Particular solutions in a notched heptagon

The vertices are A(0, 0), B(4, 1), C(8, 5), D(8, 6), E(5, 6), F(2, 7) and G(1, 5), anticlockwise. Enclose the lowest eigenvalues of the continuum −∇² with hard walls.

Bounds are rounded outwards (lower ones down, upper ones up), and the relative error ε is rounded up.

In polar coordinates about a corner, with θ = 0 on the next side and continuous across the polygon, write [ν] = J_ν(0.831r) sin νθ. If ν is a multiple of 180°/angle, this vanishes on both adjacent sides. The sum u of the terms below solves −∇²u = 0.831²u exactly, and is fitted to be small on the walls. Every fit starts from an accurate finite-element estimate of the level.

corner | angle | terms | r, θ at (3.5, 4) | value there
A | 64.65° | −1.61[2.784] | 5.315, 34.8° | −0.671
B | 149.04° | 0.89[1.208] + 1.07[2.416] − 0.82[3.623] | 3.041, 54.5° | 0.736
C | 135° | −0.9[4/3] + 1.01[8/3] + 0.68[4] | 4.610, 102.5° | −0.426
D | 90° | 0.24[2] | 4.924, 24.0° | 0.061
E | 198.43° | 0.93[0.907] + 1.57[1.814] − 1.18[2.721] − 2.16[3.628] | 2.500, 71.6° | 1.183
F | 98.13° | −0.71[1.834] + 0.07[3.669] | 3.354, 53.1° | −0.353
G | 164.74° | 0.56[1.093] − 0.75[2.185] − 1.58[3.278] | 2.693, 79.5° | 0.475

side | u at its midpoint, corner by corner | proved bound on its size along the side
AB | 0.200 − 0.075 + 0.596 + 0.109 − 0.833 = −0.003 | 0.023
BC | −0.1535 + 0.1077 − 0.4170 − 0.0703 + 0.5328 = −0.0003 | 0.021
CD | 0.3802 − 0.0566 − 0.1616 + 0.0007 − 0.1457 = 0.0170 | 0.018
DE | 0.4378 − 0.1344 − 0.3431 + 0.0566 − 0.0174 = −0.0005 | 0.012
EF | 0.0071 + 0.1776 − 0.3786 − 0.0220 + 0.2165 = 0.0006 | 0.016
FG | −0.0612 + 0.2026 + 0.0191 − 0.1432 = 0.0173 | 0.019
GA | −0.3736 + 0.4600 − 0.0569 + 0.0316 − 0.0493 = 0.0118 | 0.020

On the disc of radius 2.35 about (3.5, 4), the angular mean of u is 1.005 J₀(0.831r), whose square integrates to 1.005²π×2.35²(J₀² + J₁²), with J₀ = 0.251 and J₁ = 0.579 at the rim. So ‖u‖ ≥ 2.64. Then ε = (wall maximum)√area/‖u‖ ≤ 0.023√32/2.64 ≤ 0.050, and Moler–Payne puts a level between 0.831²/(1 ± ε), in [0.657, 0.727]. It is λ₁, since finite elements prove λ₂ ≥ 1.45. Longer sums, with the wavenumber refitted, give:

terms | relative error ε | lower | upper | time
24 | 0.0031 | 0.6919 | 0.6963 | 0.4 s
32 | 0.00044 | 0.69382 | 0.69444 | 0.5 s
40 | 4.4×10⁻⁵ | 0.694102 | 0.694164 | 0.6 s
48 | 6.1×10⁻⁶ | 0.6941283 | 0.6941369 | 0.7 s

With one corner left out and all 40 terms placed at the others, ε is 0.039 without E (ν = 0.907), 0.031 without B (ν = 1.208), 0.019 without G (ν = 1.093), 0.0021 without C (ν = 4/3), 0.0014 without F (ν = 1.834), 0.00013 without A (ν = 2.784) and 5.4×10⁻⁵ without D (ν = 2).

Higher levels are enclosed in the same way, and numbered by finite-element bounds on their neighbours.

level | the one before ≤ | the next ≥ | ε, 48 terms | enclosure
2 | 0.695 | 1.84 | 3.8×10⁻⁵ | 1.46615 to 1.46627
3 | 1.47 | 2.44 | 4.0×10⁻⁵ | 1.86563 to 1.86579
4 | 1.87 | 2.99 | 0.00020 | 2.47161 to 2.47261